Ising model on the two-layer bcc(110) film, with J₁, J₁′, J₂, J₂′ and h

The infinite two-layer bcc(110) film consists of the integer points (x, y, z) with z = 0 or 1 and x + y + z even, with metric R² = x² + 2y² + 2z². Each site has a spin σ = ±1, and H = Σ J σᵢσⱼ − Σ h σᵢ, counting each pair once, with couplings labelled by symmetry class.

class | R² | example | pairs per site
1 | 3 | (0,0,0) to (1,1,0), Δz = 0 | 2
1′ | 3 | (0,0,0) to (1,0,1), Δz = ±1 | 1
2 | 4 | (0,0,0) to (0,1,1), Δz = ±1 | 1
2′ | 4 | (0,0,0) to (2,0,0), Δz = 0 | 1

Bound the ground-state energy per site, E₀, for (J₁, J₁′, J₂, J₂′, h) = (6, 2, −2, 4, 21), (3, 2, 1, 2, 15), (3, 2, 2, 1, 12) and (5, 2, 1, 1, 1).

With spatial averages M = ⟨σ⟩ and C = ⟨σᵢσⱼ⟩, the energy per site is E = 2J₁C₁ + J₁′C₁′ + J₂C₂ + J₂′C₂′ − hM. An inequality that holds in every state of a small cluster can be averaged over all the cluster's symmetry images. That makes it a linear constraint on these moments in any configuration, periodic or not. Below, a, b, c, … are the values on a cluster's sites, in order, and brackets give the classes of their pairs. Each step adds a constraint that the last optimum violates, and minimizes E again. The steps were picked from a wider search, with the final certificate known.

For (6, 2, −2, 4, 21), E = −21M + 12C₁ + 2C₁′ − 2C₂ + 4C₂′. Term by term, E ≥ −41 at the moments (M, C₁, C₁′, C₂, C₂′) = (1, −1, −1, 1, −1).
On the pair a (0,0,0), b (1,1,0) [in class 1], L₁ = ⟨(1−a)(1−b)⟩ = 1 − 2M + C₁ ≥ 0. It was −2 at the last optimum; now linear programming gives E ≥ −20 at (0, −1, −1, 1, −1).
On the triangle a (0,0,0), b (2,0,0), c (1,1,0) [ac, bc in class 1; ab in 2′], ⟨(a+b+c)²⟩ = 3 + 4C₁ + 2C₂′ ≥ 1, as the sum is odd, so L₂ = 1 + 2C₁ + C₂′ ≥ 0. It was −2; now E ≥ −37/2 at (1/2, 0, −1, 1, −1).
On (0,0,0), (2,0,0) [in class 2′], L₃ = ⟨(1−a)(1−b)⟩ = 1 − 2M + C₂′ ≥ 0. It was −1; now E ≥ −49/3 at (1/3, −1/3, −1, 1, −1/3).
On (0,0,0), (1,0,1) [in class 1′], L₄ = ⟨(1−a)(1−b)⟩ = 1 − 2M + C₁′ ≥ 0. It was −2/3; now E ≥ −15 at (1/3, −1/3, −1/3, 1, −1/3).
The certificate is E + 15 = 7L₁ + (5/2)L₂ + (3/2)L₃ + 2L₄ + 2(1 − C₂), in which no term is negative. From above, a search of periodic cells suggests σ = −1 only where x ≡ 0 mod 3 (6-site cell). Per cell 8 of 12, 4 of 6, 0 of 6 and 4 of 6 pairs are antiparallel, which matches the optimum, so E₀ = −15.
Relative to the ordering energy (a uniformly random configuration’s energy minus this one’s), 15, the gap went 173%, 33%, 23%, 8.9%, 0, and dropping one constraint reopens it to 93% (L₁), 33% (L₂), 10% (L₃) or 8.9% (L₄). For general couplings the multipliers are (2J₁ − 2J₁′ − 2J₂′ + h)/3 on L₁, (4J₁ + 2J₁′ + 2J₂′ − h)/6 on L₂, (4J₂′ + h − 4J₁ − 2J₁′)/6 on L₃, J₁′ on L₄ and −J₂ on (1 − C₂). Varying h alone, the proof holds for 12 ≤ h ≤ 36. Below 12 the structure is beaten by σ = −1 only where x ≡ 0 mod 2 (4-site cell), with moments (0, −1, −1, 1, 1). Above 36 it is beaten by σ = +1 everywhere, with moments (1, 1, 1, 1, 1).

For (3, 2, 1, 2, 15), E = −15M + 6C₁ + 2C₁′ + C₂ + 2C₂′. With L₁ to L₄, E ≥ −28/3 at (1/3, −1/3, −1/3, −1, −1/3).
On (0,0,0), (0,1,1) [in class 2], L₅ = ⟨(1−a)(1−b)⟩ = 1 − 2M + C₂ ≥ 0. It was −2/3; now E ≥ −26/3 at (1/3, −1/3, −1/3, −1/3, −1/3).
On the tetrahedron a (0,0,0), b (2,0,0), c (1,1,0), d (1,0,1) [ac, bc in 1; ad, bd in 1′; cd in 2; ab in 2′], ⟨(a+b+c+d−1)²⟩ = 5 − 8M + 4C₁ + 4C₁′ + 2C₂ + 2C₂′ ≥ 1, so L₆ = 2 − 4M + 2C₁ + 2C₁′ + C₂ + C₂′ ≥ 0. It was −4/3; now E ≥ −15/2 at (1/2, 0, 0, 0, 0).
The certificate is E + 15/2 = (17/4)L₁ + (9/8)L₃ + (1/4)L₄ + (1/8)L₅ + (7/8)L₆. Take σ = −1 only where x + 2y ≡ 0 mod 4 (8-site cell). Per cell 8 of 16, 4 of 8, 4 of 8 and 4 of 8 pairs are antiparallel, which matches the optimum, so E₀ = −15/2.
Relative to the ordering energy, 15/2, the gap went 24%, 16%, 0, and dropping one constraint reopens it to 113% (L₁), 20% (L₃), 6.7% (L₄), 2.2% (L₅) or 16% (L₆). For general couplings the multipliers are (4J₁ − 2J₁′ − 2J₂ − 2J₂′ + h)/4 on L₁, (6J₂′ + h − 4J₁ − 2J₁′ − 2J₂)/8 on L₃, (2J₁′ + h − 4J₁ − 2J₂ − 2J₂′)/4 on L₄, (6J₂ + h − 4J₁ − 2J₁′ − 2J₂′)/8 on L₅ and (4J₁ + 2J₁′ + 2J₂ + 2J₂′ − h)/8 on L₆. Varying h alone, the proof holds for 14 ≤ h ≤ 22. Below 14 the structure is beaten by σ = −1 only where x ≡ 0 mod 3 (6-site cell), with moments (1/3, −1/3, −1/3, 1, −1/3). Above 22 it is beaten by σ = +1 everywhere, with moments (1, 1, 1, 1, 1).

For (3, 2, 2, 1, 12), E = −12M + 6C₁ + 2C₁′ + 2C₂ + C₂′. With L₁ to L₆, E ≥ −7 at (0, −1, 0, −1, 1).
On (0,0,0), (1,1,0), (1,0,1) [ab in 1; ac in 1′; bc in 2], (a+b+c)² ≥ 1 gives L₇ = 1 + C₁ + C₁′ + C₂ ≥ 0. It was −1; now E ≥ −33/5 at (1/5, −3/5, 1/5, −3/5, 1/5).
On the tetrahedron a (0,0,0), b (1,1,0), c (1,0,1), d (0,1,1) [ab, cd in 1; ac, bd in 1′; ad, bc in 2], ⟨(a+b+c+d−1)²⟩ = 5 − 8M + 4C₁ + 4C₁′ + 4C₂ ≥ 1, so L₈ = 1 − 2M + C₁ + C₁′ + C₂ ≥ 0. It was −2/5; now E ≥ −19/3 at (1/3, −1/3, 1/3, −1/3, −1/3).
The certificate is E + 19/3 = (10/3)L₁ + (1/3)L₂ + (2/3)L₅ + (2/3)L₆ + (2/3)L₈. Take σ = −1 only where x + z ≡ 0 mod 3 (6-site cell). Per cell 8 of 12, 2 of 6, 4 of 6 and 4 of 6 pairs are antiparallel, which matches the optimum, so E₀ = −19/3.
Relative to the ordering energy, 19/3, the gap went 11%, 4.2%, 0, and dropping one constraint reopens it to 105% (L₁), 11% (L₂) or 4.2% (L₈). Dropping just L₅ or L₆ costs nothing. As C₁ = −1/3 + (1/3)L₁ + (1/3)L₂ − (1/3)L₅ − (1/3)L₆ + (2/3)L₈, any configuration within ε of E₀ has −1/3 − (1/2)ε ≤ C₁ ≤ −1/3 + ε.

For (5, 2, 1, 1, 1), E = −M + 10C₁ + 2C₁′ + C₂ + C₂′. With L₁ to L₈, E ≥ −10 at (0, −1, −1, 1, 1).
The certificate is E + 10 = (3/4)L₂ + (1/4)L₆ + (3/4)L₇ + (29/4)(1 + C₁) + (3/4)(1 + C₁′). Take σ = −1 only where x ≡ 0 mod 2 (4-site cell). Per cell 8 of 8, 4 of 4, 0 of 4 and 0 of 4 pairs are antiparallel, which matches the optimum, so E₀ = −10.
Relative to the ordering energy, 10, dropping one constraint reopens the gap to 15% (L₂) or 10% (L₇). Dropping just L₆ costs nothing. The simpler choice of σ = −1 only where z ≡ 0 mod 2 (2-site cell) has moments (0, 1, −1, −1, 1), so the certificate's nonzero terms are L₂ = 4, L₆ = 2 and 1 + C₁ = 2, and it lies (3/4)·4 + (1/4)·2 + (29/4)·2 = 18 above the lower bound.

The searches whose results were kept took 0.6 s.